Casimir bounds for Cr₉V₃ as a polyhedron of 4 triangles, 6 quadrilaterals and 1 hexagon

Sites 1…6, 8, 10, 12 are Cr³⁺ (s = 3/2); sites 7, 9, 11 are V⁴⁺ (s = 1/2). H = Σ J Sᵢ·Sⱼ over 21 bonds (model values, cm⁻¹):
J = 40 on 7–9, 7–11, 9–11
J = 10 on the path 1–2–…–12, 1–6, 1–12, 2–11, 3–10, 4–9, 5–8, 7–12
Bound E₀, the lowest of its 2,097,152 energies, by splitting H into solvable pieces.

Bounds, including those in the coupled state's steps, are rounded outwards (lower ones down, upper ones up). Gaps, the slack and its shares come from the printed numbers.

If H is a sum of pieces, E₀ is at least the sum of their lowest eigenvalues. S(A) sums the spins on the sites A, so S(A)² = Σ s(s+1) + 2Σ Sᵢ·Sⱼ. Two such spins of sizes a and b, coupled to c (written a ⊗ b → c), have S(A)·S(B) = [c(c+1) − a(a+1) − b(b+1)]/2. Images are under the 6 symmetries generated by (2 6)(3 5)(7 11)(8 10) and (1 3)(4 6)(7 9)(10 12).

Minimizing each bond, E₀ ≥ −9×10×(3/2)×(3/2 + 1) − 9×10×(1/2)×(3/2 + 1) − 3×40×(1/2)×(1/2 + 1) = −540. That would need S₁·S(2,6,12) = −3×3.75 = −11.25, below its minimum −8.25.

A star is a site with some of its neighbours. A linear program shares the couplings among stars:
  10 S₇·S(6,8,9,11,12) ≥ −10×(1/2)×(11/2 + 1) = −32.5; likewise S₉·S(4,7,8,10,11) and S₁₁·S(2,7,9,10,12)
  10 S₁·S(2,6,12) ≥ −10×(3/2)×(9/2 + 1) = −82.5; likewise S₃·S(2,4,10) and S₅·S(4,6,8)
  10 S₇·S(9,11) ≥ −10×(1/2)×(1 + 1) = −10; likewise S₉·S(7,11) and S₁₁·S(7,9)
Pairs in several pieces get their full J: 4×10 = 40 on 7–9 (and pairs equivalent by symmetry). So E₀ ≥ −3×32.5 − 3×82.5 − 3×10 = −375. No weights do better: ⟨Sᵢ·Sⱼ⟩ = −3 on 1–2, 1–6, 2–3, 3–4, 4–5, 5–6; −2.25 on 1–12, 3–10, 5–8; −0.75 on 2–11, 4–9, 6–7, 7–8, 7–12, 8–9, 9–10, 10–11, 11–12; −0.5 on 7–9, 7–11, 9–11 obeys all such inequalities at this energy. But it makes S(7,9,11)² = 2.25 + 2×(−3×0.5) = −0.75, below its minimum 0.75.

Adding triangles:
  10 S₇·S(6,8,9,11,12) ≥ −10×(1/2)×(11/2 + 1) = −32.5; likewise S₉·S(4,7,8,10,11) and S₁₁·S(2,7,9,10,12)
  10 S₁·S(2,6,12) ≥ −10×(3/2)×(9/2 + 1) = −82.5; likewise S₃·S(2,4,10) and S₅·S(4,6,8)
  10 S(7,9,11)² ≥ 10×(1/2)×(3/2) = 7.5
Pairs in several pieces get their full J: 20 + 2×10 = 40 on 7–9 (and pairs equivalent by symmetry). Subtract the squares' s(s+1) terms, 30×0.75 = 22.5. So E₀ ≥ −3×32.5 − 3×82.5 + 7.5 − 22.5 = −360. Bicliques such as S(1,7)·S(6,12) gain nothing.

S(A)², S(B)² and S(A)·S(B) commute, so mixed pieces are solvable too, bonded or not:
  −2.8 S₂·S(7,9,10,11,12) + 0.9 S(7,9,10,11,12)² is least at 3/2 ⊗ 3/2 → 3: −2.8×2.25 + 0.9×3.75 = −2.925 [3 images]
  4.8 S(7,9)·S(4,6,8,11) + 14.4 S(7,9)² is least at 1 ⊗ 5 → 4: 4.8×(−6) + 14.4×2 = 0 [3 images]
  10 S₁·S(2,6,12) + 1.4 S(2,6,12)² is least at 3/2 ⊗ 9/2 → 3: 10×(−8.25) + 1.4×24.75 = −47.85 [3 images]
  −2 S(2,11)·S(4,9) + 0.8 S(2,11)² + 0.8 S(4,9)² is least at 1 ⊗ 1 → 2: −2×1 + 0.8×2 + 0.8×2 = 1.2 [3 images]
  −1.8 S(7,8)·S(10,11) + 0.8 S(7,8)² + 0.8 S(10,11)² is least at 1 ⊗ 1 → 2: −1.8×1 + 0.8×2 + 0.8×2 = 1.4 [3 images]
  −0.8 S₂·S₄ ≥ −0.8×(3/2)×(3/2) = −1.8; likewise S₂·S₆ and S₄·S₆
Pairs in several pieces get their full J: 2.8 − 0.8 − 2 = 0 on 2–4; 4.8 − 2 − 2.8 = 0 on 2–7; 2.8 − 2.8 = 0 on 2–10; 2×4.8 + 2×1.6 − 2.8 = 10 on 2–11; 4.8 + 2×1.8 + 1.6 = 10 on 7–8; 28.8 + 2×4.8 + 3×1.8 − 1.8 − 2 = 40 on 7–9; 2×1.8 − 2×1.8 = 0 on 7–10; 1.8 − 1.8 = 0 on 8–10 (and pairs equivalent by symmetry). Subtract the squares' s(s+1) terms, 27.6×3.75 + 104.1×0.75 = 181.575. So E₀ ≥ −3×2.925 − 3×47.85 + 3×1.2 + 3×1.4 − 3×1.8 − 181.575 = −331.5.

Any state's mean energy bounds E₀ from above. A collinear state with 2, 4, 6, 8, 10, 12 down frustrates 7–9, 7–11, 9–11 and gives −9×22.5 − 9×7.5 + 3×10 = −240. In a coupled state Sᵢ acts as gᵢS(A) (projection theorem), with g = 1 at first. Joining A to B adds the energy K times the product S(A)·S(B), where K = Σ J gᵢgⱼ over the bonds between them:
  Align S(2,6,12) to 9/2: g = 1/3.
  S₁ with S(2,6,12), 3/2 ⊗ 9/2 → 3: product (12 − 3.75 − 24.75)/2 = −8.25, K = 3×10×(1/3) = 10, energy −82.5; g scales by (3.75 − 8.25)/12 = −3/8 and 11/8.
  S₇ with S₉, 1/2 ⊗ 1/2 → 0: product (0 − 0.75 − 0.75)/2 = −0.75, K = 40, energy −30.
  S(1,2,6,12) with S₁₀, 3 ⊗ 3/2 → 9/2: product (24.75 − 12 − 3.75)/2 = 4.5, K = 0, energy 0; g scales by (12 + 4.5)/24.75 = 2/3 and 1/3.
  S(1,2,6,10,12) with S₁₁, 9/2 ⊗ 1/2 → 4: product (20 − 24.75 − 0.75)/2 = −2.75, K = 2×10×(11/36) + 10×(1/3) = 85/9, energy −935/36; g scales by (24.75 − 2.75)/20 = 11/10 and −1/10.
  S(1,2,6,10,11,12) with S₄, 4 ⊗ 3/2 → 11/2: product (35.75 − 20 − 3.75)/2 = 6, K = 0, energy 0; g scales by (20 + 6)/35.75 = 8/11 and 3/11.
  S(1,2,4,6,10,11,12) with S₃, 11/2 ⊗ 3/2 → 4: product (20 − 35.75 − 3.75)/2 = −9.75, K = 10×(11/45) + 10×(3/11) + 10×(4/15) = 776/99, energy −2522/33; g scales by (35.75 − 9.75)/20 = 13/10 and −3/10.
  S(1,2,3,4,6,10,11,12) with S₈, 4 ⊗ 3/2 → 11/2: product (35.75 − 20 − 3.75)/2 = 6, K = 0, energy 0; g scales by (20 + 6)/35.75 = 8/11 and 3/11.
  S(1,2,3,4,6,8,10,11,12) with S₅, 11/2 ⊗ 3/2 → 4: product (20 − 35.75 − 3.75)/2 = −9.75, K = 10×(156/605) + 10×(52/225) + 10×(3/11) > 7.61689, energy < −74.2646.
So E₀ ≤ −82.5 − 30 − 935/36 − 2522/33 − 74.2646 < −289.16, with S = 4 carried by S(1…6,8,10,11,12).

method | certified E₀ | relative gap to −304.96
21 bonds | ≥ −540.00 | 77%
+ 114 stars | ≥ −375.00 | 23%
+ 4 triangles | ≥ −360.00 | 18%
+ 9 bicliques | ≥ −360.00 | 18%
18 pieces as above | ≥ −331.50 | 8.7%
best mixed pieces found on pairs, ≤ 6 connected sites, stars or bicliques (0.1 s) | ≥ −329.09 | 7.9%
SDP, ⟨O†O⟩ ≥ 0 for O linear in the spins (16 moments, <0.1 s) | ≥ −439.65 | 44%
SDP, O quadratic (388 moments, 0.5 s) | ≥ −311.72 | 2.2%
collinear | ≤ −240.00 | 21%
coupled | ≤ −289.16 | 5.2%
matrix-product state (80 multiplets kept, S = 3, 4 s) | ≤ −304.96 | 0

Uncertified ⟨Sᵢ·Sⱼ⟩, averaged over images, in the matrix-product state (coupled state in brackets): −2.53 (−2.55) on 1–2, −2.77 (−2.67) on 1–12, −0.85 (−0.28) on 2–11, −0.72 (−0.29) on 7–8, −0.01 (−0.25) on 7–9. The last split's slack, −304.96 + 331.5 = 26.54, divides among its pieces by how far their means in that state (from unrounded correlations) exceed their minima:
piece | mean | minimum | share with images
4.8 S(7,9)·S(4,6,8,11) + 14.4 S(7,9)² | 3.36 | 0 | 38%
−2.8 S₂·S(7,9,10,11,12) + 0.9 S(7,9,10,11,12)² | −1.35 | −2.925 | 18%
10 S₁·S(2,6,12) + 1.4 S(2,6,12)² | −46.5 | −47.85 | 15%
−1.8 S(7,8)·S(10,11) + 0.8 S(7,8)² + 0.8 S(10,11)² | 2.62 | 1.4 | 14%
−2 S(2,11)·S(4,9) + 0.8 S(2,11)² + 0.8 S(4,9)² | 2.14 | 1.2 | 11%
−0.8 S₂·S₄ | −1.40 | −1.8 | 5%
Rounding makes the shares total 101%.